An image state outside a dielectric in a pressing field

The image charge is 0.5, so v = 0.125/z. In atomic units H = −½ d²/dz² + V on the continuum z > 0, with a hard wall at 0 and V = −v + 0.01z. Enclose E, the second level.

Bounds are rounded outwards (lower ones down, upper ones up), and coefficients so as to lower each tangent and raise the parabola; even an exact value may get a small safety margin. Gaps and percentages come from the printed numbers.

Since V ≥ −0.125/z, the Coulomb level with one node, n = 2, gives E ≥ −0.125²/(2·2²) = −1/512. V is convex in 1/z, so it lies above its tangent at z = 6.7, 0.1339 − 0.574/z. Hence E ≥ 0.1339 − 0.574²/(2·2²) ≥ 0.0927. V is concave in z², so it lies below the parabola 0.0313 + 0.0005626z² that touches at z = 10. Its frequency is ω = √0.0011252, so E ≤ 0.0313 + 3.5ω ≤ 0.1488.

Some values, each from the unrounded v:
z | V | tangent | parabola
0.3 | −0.414 | −1.78 | 0.0314
0.9 | −0.130 | −0.504 | 0.0318
2 | −0.0425 | −0.153 | 0.0336
5 | 0.0250 | 0.0191 | 0.0454
7 | 0.0521 | 0.0519 | 0.0589
9 | 0.0761 | 0.0701 | 0.0769
10 | 0.0875 | 0.0765 | 0.0876
20 | 0.194 | 0.105 | 0.256
50 | 0.498 | 0.122 | 1.44

Temple's E ≥ ⟨H⟩ − variance/(ρ − ⟨H⟩) needs a floor ρ under all but two levels. The tangent at z = 9, with n = 3, gives 0.1799 − 0.9351²/(2·3²) ≥ 0.1313. Counting nodes in a staircase below V gives ρ = 0.185.

Lehmann's and Ritz's bounds from z (1 + (α − 0.125)z)exp(−αz), with a geometric sequence of α chosen afresh in each row. The moments (uncertified) are Ritz's, and the variance is that of the mixture with the highest Temple bound. Gaps are relative to the last ⟨v⟩.
functions | first α | ratio | ⟨z⟩ | ⟨v⟩ | variance | lower | upper | gap/⟨v⟩ | seconds, given the α
2 | 0.33 | 1.2 | 10.1 | 0.0232 | 6.8e-4 | 0.120 | 0.135 | 0.69 | 0.01
3 | 0.39 | 1.2 | 9.86 | 0.0212 | 1.4e-4 | 0.1284 | 0.1311 | 0.12 | 0.01
4 | 0.3 | 1.2 | 9.46 | 0.0217 | 8.0e-5 | 0.1291 | 0.1302 | 0.051 | 0.01
6 | 0.5 | 1.2 | 9.41 | 0.0217 | 8.8e-6 | 0.12979 | 0.12993 | 0.0065 | 0.02
9 | 0.4 | 1.2 | 9.38 | 0.0217 | 7.0e-7 | 0.1298849 | 0.1298901 | 2.4e-4 | 0.03
13 | 0.2 | 1.2 | 9.38 | 0.0217 | 4.5e-8 | 0.12988798 | 0.12988852 | 2.5e-5 | 0.03
18 | 0.1 | 1.2 | 9.38 | 0.0217 | 3.9e-10 | 0.1298884414 | 0.1298884484 | 3.2e-7 | 0.05

So 0.1298884414 ≤ E ≤ 0.1298884484. Half of the variance comes from z < 3.9 with two functions, and from z < 27 with 18. Relative to ⟨v⟩, the earlier lower bounds fall short of the best upper one by 608% (Coulomb) and 171% (tangent).

Some low levels:
level | tangent | parabola | lower | upper
1 | 0.03966 | 0.06946 | 0.054547 | 0.054549
2 | 0.0927 | 0.1488 | 0.129888 | 0.129889
3 | 0.1313 | 0.2084 | 0.186861 | 0.186874
4 | 0.1632 | 0.2599 | 0.235842 | 0.235937